A correlation in the Blume–Emery–Griffiths model on the medial martini lattice

The infinite medial martini lattice has sites A to F in each cell (x,y). The bonds are A–B, A–C, A–E(1,−1), A–F(0,−1), B–C, B–D, B–E, C–D, C–F, D–E, D–F, E–F(−1,0) and their translates, where a bare letter means cell 0. Each site has a spin σ = +1, 0 or −1. The Boltzmann weight has a factor 2^(−σᵢ²σⱼ² + σᵢσⱼ) for each bond and (3/2)^(σᵢ²) for each site. Bound ⟨σᵢ²σⱼ²⟩ on sites C and D, averaged over the lattice's symmetries, in any periodic Gibbs state.

Bounds are rounded outwards (lower ones down, upper ones up), and the gaps between them come from the printed numbers.

Averaging over lattice symmetries and reversing all spins keeps a state Gibbs. In a Gibbs state any finite set of free sites has Boltzmann probabilities given its boundary (the Dobrushin–Lanford–Ruelle equations), but the boundary's distribution is unknown. So any quantity's average lies between its least and greatest conditional mean, and terms that average to zero by symmetry may be added to it first. The tables give these conditional means, with one boundary state for each distinct row of means, and in each ⟨X⟩ is the wanted average.

Let site 0 = B be free, with the boundary 1 = A, 2 = C, 3 = D, 4 = E. Take X = (σ₀²σ₂² + σ₀²σ₃²)/2, Y = σ₀², V = (σ₂² + σ₃²)/2 and W = σ₂²σ₃². By symmetry ⟨Y⟩ = ⟨V⟩ and ⟨X⟩ = ⟨W⟩.
boundary | odds +:0:− | X | Y | V | W | X + (2/9)(Y − V) − (1/6)(X − W) | X + (6/11)(Y − V) − (1/113)(X − W)
++++ | 768:512:3 | 0.601 | 0.601 | 1 | 1 | 0.579 | 0.387
+++0 | 192:128:3 | 195/323 | 195/323 | 1 | 1 | 0.582 | 0.391
+++− | 48:128:3 | 51/179 | 51/179 | 1 | 1 | 0.245 | −0.099
++0+ | 192:128:3 | 195/646 | 195/323 | 1/2 | 0 | 0.275 | 0.356
++00 | 48:32:3 | 51/166 | 51/83 | 1/2 | 0 | 0.281 | 0.367
++0− | 12:32:3 | 15/94 | 15/47 | 1/2 | 0 | 157/1692 | 0.060
++−0 | 12:32:3 | 15/47 | 15/47 | 1 | 1 | 0.281 | −0.046
++−− | 3:32:3 | 3/19 | 3/19 | 1 | 1 | 0.111 | −0.294
+00+ | 48:32:3 | 0 | 51/83 | 0 | 0 | 0.137 | 0.335
+000 | 12:8:3 | 0 | 15/23 | 0 | 0 | 0.145 | 0.356
+00− | 3:8:3 | 0 | 3/7 | 0 | 0 | 0.095 | 0.234
+0−0 | 3:8:3 | 3/14 | 3/7 | 1/2 | 0 | 0.163 | 0.173
0++0 | 48:32:3 | 51/83 | 51/83 | 1 | 1 | 0.593 | 0.408
0+00 | 12:8:3 | 15/46 | 15/23 | 1/2 | 0 | 0.306 | 0.406
0+−0 | 3:8:3 | 3/7 | 3/7 | 1 | 1 | 0.397 | 0.122
0000 | 3:2:3 | 0 | 3/4 | 0 | 0 | 0.167 | 9/22
X + (2/9)(Y − V) − (1/6)(X − W) is least at ++0−, so ⟨X⟩ ≥ 157/1692. X + (6/11)(Y − V) − (1/113)(X − W) is greatest at 0000, so ⟨X⟩ ≤ 9/22.

Let sites 0 = B and 1 = C be free, with the boundary 2 = A, 3 = D, 4 = E, 5 = F. Take X = σ₀²σ₁², Y = (σ₀²σ₃² + σ₁²σ₃²)/2, V = (σ₂σ₄ + σ₂σ₅)/2 and W = σ₄σ₅. By symmetry ⟨X⟩ = ⟨Y⟩ and ⟨V⟩ = ⟨W⟩.
boundary | X | Y | V | W | X − (5/16)(X − Y) − (1/65)(V − W) | X − (1/8)(X − Y)
++++ | 0.3592 | 0.6004 | 1 | 1 | 0.435 | 0.389
+++0 | 0.358 | 0.601 | 1/2 | 0 | 0.426 | 0.388
+++− | 0.1675 | 0.4446 | 0 | −1 | 0.239 | 0.202
++00 | 0.357 | 0.602 | 0 | 0 | 0.434 | 0.388
++0− | 45/269 | 0.448 | −1/2 | 0 | 0.263 | 0.202
++−− | 0.0794 | 0.3021 | −1 | 1 | 0.180 | 0.107
+0++ | 0.3574 | 0 | 1 | 1 | 0.246 | 0.313
+0+0 | 315/887 | 0 | 1/2 | 0 | 0.236 | 0.311
+0+− | 0.183 | 0 | 0 | −1 | 0.110 | 0.160
+000 | 9/25 | 0 | 0 | 0 | 0.248 | 0.315
+00− | 0.195 | 0 | −1/2 | 0 | 0.142 | 0.171
+0−− | 9/73 | 0 | −1 | 1 | 0.116 | 0.108
+−++ | 0.079 | 0.302 | 1 | 1 | 0.149 | 0.107
+−+0 | 0.0901 | 0.3400 | 1/2 | 0 | 0.161 | 0.121
+−+− | 0.05264 | 0.28184 | 0 | −1 | 0.10888 | 0.081
+−00 | 9/73 | 141/365 | 0 | 0 | 0.205 | 0.156
+−0− | 0.090 | 0.340 | −1/2 | 0 | 0.176 | 0.121
0+++ | 0.357 | 0.602 | 0 | 1 | 0.449 | 0.388
0++0 | 315/887 | 537/887 | 0 | 0 | 0.433 | 0.386
0++− | 0.1826 | 0.4691 | 0 | −1 | 0.257 | 0.218
0+00 | 9/25 | 291/475 | 0 | 0 | 0.439 | 186/475
0+0− | 0.195 | 0.487 | 0 | 0 | 0.286 | 0.232
0+−− | 9/73 | 141/365 | 0 | 1 | 0.221 | 0.156
00++ | 9/25 | 0 | 0 | 1 | 0.263 | 0.315
00+0 | 225/601 | 0 | 0 | 0 | 0.257 | 0.328
00+− | 0.2661 | 0 | 0 | −1 | 0.168 | 0.233
0000 | 45/101 | 0 | 0 | 0 | 0.306 | 0.390
X − (5/16)(X − Y) − (1/65)(V − W) is least at +−+−, so ⟨X⟩ ≥ 0.1088. X − (1/8)(X − Y) is greatest at 0+00, so ⟨X⟩ ≤ 186/475.

Let sites 0 = B, 1 = C and 2 = D be free, with the boundary 3 = A, 4 = E, 5 = F. Take X = (σ₀²σ₁² + σ₀²σ₂² + σ₁²σ₂²)/3.
boundary | X
+++ | 0.355
++0 | 0.347
++− | 0.1420
+00 | 0.338
+0− | 0.180
000 | 873/2233
X is least at ++−, so ⟨X⟩ ≥ 0.1420. X is greatest at 000, so ⟨X⟩ ≤ 873/2233.

Using every such identity gives a linear program for the boundary states' probabilities. Each row below adds one set of free sites, which replaces any that it contains. Gaps are relative to |⟨σᵢ²σⱼ²⟩ − 4/9|, the distance from random states, which is 0.134 at the last row's midpoint.
region added | unknowns | ⟨σᵢ²σⱼ²⟩ ≥ | ⟨σᵢ²σⱼ²⟩ ≤ | gap | time
each single site | 50 | 0.155 | 0.373 | 163% | 0.01 s
B, C | 53 | 0.257 | 0.356 | 74% | 0.01 s
E(1,−1), A | 98 | 0.273 | 0.351 | 58% | 0.02 s
A, B | 220 | 0.283 | 0.337 | 40% | 0.07 s
B, C, D | 198 | 0.283 | 0.337 | 40% | 0.05 s
A, B, C | 146 | 0.287 | 0.337 | 37% | 0.03 s
A, B, C, D | 95 | 0.288 | 0.337 | 37% | 0.02 s
A, B, C, D, E | 140 | 0.296 | 0.323 | 20% | 0.1 s
A, B, C, D, E, F | 146 | 0.298 | 0.323 | 19% | 0.3 s

In row 7, the range is [0.189, 0.366] from one region and its own symmetries alone, [0.274, 0.339] with identities between single sites and [0.286, 0.337] with those between pairs. The largest shifts, in total variation, that each neighbour alone can cause in a site's distribution sum to as much as 4×9/23 ≈ 1.57, so Dobrushin's criterion does not apply. With the weight 2^(σᵢσⱼ) changed to w^(σᵢσⱼ), row 7 gives [0.186, 0.191] at w = 5/4, [0.208, 0.214] at w = 3/2, [0.527, 0.727] at w = 3 and [0.845, 0.964] at w = 5.